Replacing the long-range repulsion in a 10-dot piece of the triangular lattice by a short-range lower bound

The dots, with one orbital each, lie on a triangular grid:

     1
   2   3       4
 5   6   7   8   9
          10

The 15 nearest-neighbour bonds are 1–2–3, 5–6–7–8–9, 1–3, 2–5, 2–6, 3–6, 3–7, 4–8, 4–9, 7–10 and 8–10. The Hamiltonian is H = −t Σ hᵢⱼ + U Σ nᵢ↑nᵢ↓ + Σ Vᵢⱼnᵢnⱼ, where hᵢⱼ = Σσ (c†ᵢσ cⱼσ + h.c.) hops along a bond. Here t = 1 and U = 6, so energies are in units of t. The last sum has each pair of dots once. At r spacings apart, Vᵢⱼ is 2/r rounded to 0.01.

E₀ is the lowest energy of this finite extended Hubbard model with three electrons. How much of the repulsion can a short-range model keep, while staying below it as an operator?

Bounds are rounded outwards (lower ones down, upper ones up), and the uniform repulsion W is rounded down. Errors come from the printed numbers.

Up to one-body terms the repulsion is ½Σᵢⱼ Vᵢⱼnᵢnⱼ, with Vᵢᵢ = U. Some of its rows are:
dot 1: 6.00, 2.00, 2.00, 0.76, 1.00, 1.15, 1.00, 0.76, 0.58, 0.67
dot 2: 2.00, 6.00, 2.00, 0.67, 2.00, 2.00, 1.15, 0.76, 0.55, 0.76
dot 3: 2.00, 2.00, 6.00, 1.00, 1.15, 2.00, 2.00, 1.15, 0.76, 1.00
dot 4: 0.76, 0.67, 1.00, 6.00, 0.55, 0.76, 1.15, 2.00, 2.00, 1.00
dot 5: 1.00, 2.00, 1.15, 0.55, 6.00, 2.00, 1.00, 0.67, 0.50, 0.76
dot 6: 1.15, 2.00, 2.00, 0.76, 2.00, 6.00, 2.00, 1.00, 0.67, 1.15
dot 7: 1.00, 1.15, 2.00, 1.15, 1.00, 2.00, 6.00, 2.00, 1.00, 2.00
dot 8: 0.76, 0.76, 1.15, 2.00, 0.67, 1.00, 2.00, 6.00, 2.00, 2.00

Put xᵢ = nᵢ − ρᵢ, with ρ = (0.24, 0.43, 0.37, 0.27, 0.25, 0.39, 0.26, 0.34, 0.32, 0.13) rounded from the density of H's numerical ground state, so that Σxᵢ = 0; all eigenvalues below are on such neutral vectors. If V − W is positive semidefinite on them, dropping ½x·(V − W)x can only lower the energy. This is Onsager's argument, and it leaves the repulsion W and a one-body potential. The simpler model's ground state, tried in the full H, also gives an upper bound. A uniform on-site W can be as large as V's least eigenvalue, 3.319, whose charge pattern is (0.02, −0.31, 0.31, −0.09, −0.01, 0.37, −0.66, 0.43, −0.15, 0.10). With W = 3.31, the dropped term's mean in H's numerical ground state is spread over V's eigenvectors as follows.

eigenvalue v | ⟨x²⟩ along it | ½(v − 3.31)⟨x²⟩
3.319 | 0.3096 | 0.001
3.495 | 0.3201 | 0.030
3.643 | 0.3151 | 0.052
3.677 | 0.2701 | 0.050
3.982 | 0.2975 | 0.100
4.603 | 0.2178 | 0.141
5.448 | 0.2172 | 0.232
5.957 | 0.1744 | 0.231
8.629 | 0.0624 | 0.166

A small semidefinite program then chooses, for each of two ranges, a W that is positive semidefinite on neutral vectors and makes that mean nearly least, and V − W ⪰ 0 is checked exactly after rounding. The table has each entry where some W isn't 0.

dot or pair | V | W on-site | W up to one bond
1 | 6.00 | 3.78 | 4.86
2 | 6.00 | 3.39 | 4.64
3 | 6.00 | 3.36 | 4.47
4 | 6.00 | 3.85 | 4.70
5 | 6.00 | 3.88 | 4.97
6 | 6.00 | 3.32 | 4.41
7 | 6.00 | 3.13 | 4.51
8 | 6.00 | 3.31 | 4.33
9 | 6.00 | 3.95 | 4.87
10 | 6.00 | 3.85 | 4.35
1–2 | 2.00 | 0 | 0.84
1–3 | 2.00 | 0 | 0.81
2–3 | 2.00 | 0 | 0.66
2–5 | 2.00 | 0 | 0.84
2–6 | 2.00 | 0 | 0.64
3–6 | 2.00 | 0 | 0.54
3–7 | 2.00 | 0 | 0.59
4–8 | 2.00 | 0 | 0.61
4–9 | 2.00 | 0 | 0.93
5–6 | 2.00 | 0 | 0.78
6–7 | 2.00 | 0 | 0.66
7–8 | 2.00 | 0 | 0.60
7–10 | 2.00 | 0 | 0.75
8–9 | 2.00 | 0 | 0.73
8–10 | 2.00 | 0 | 0.59

Each interacting model's energy is certified by Cholesky factorization in every spin sector, in about 0.02 s. The best determinant found gives −4.700, which is 0.298 above the last row's upper bound. Errors are measured from that bound, as shares of this correlation energy.

W | largest eigenvalue of V − W | dropped term's mean in H's state | Σ⟨nᵢ↑nᵢ↓⟩ in the simpler model | E₀ ≥ | E₀ ≤ | lower bound's error
none (Hartree) | 8.63 | 4.618 | 0.21 | −10.094 | −4.162 | 1710%
uniform on-site | 5.32 | 1.003 | 0.10 | −6.097 | −4.862 | 369%
on-site | 5.01 | 0.747 | 0.10 | −5.826 | −4.889 | 278%
up to one bond | 2.19 | 0.190 | 0.08 | −5.201 | −4.984 | 68%
all of V | 0.00 | 0.000 | 0.08 | −4.999 | −4.998 | –

Cutting V off in the fluctuations x, while keeping the one-body potential, isn't safe. Taking U alone or U and the bonds' Vᵢⱼ as W leaves least eigenvalues of −2.68 and −2.69 in V − W, and gives energies of about −3.114 and −4.805, both above E₀.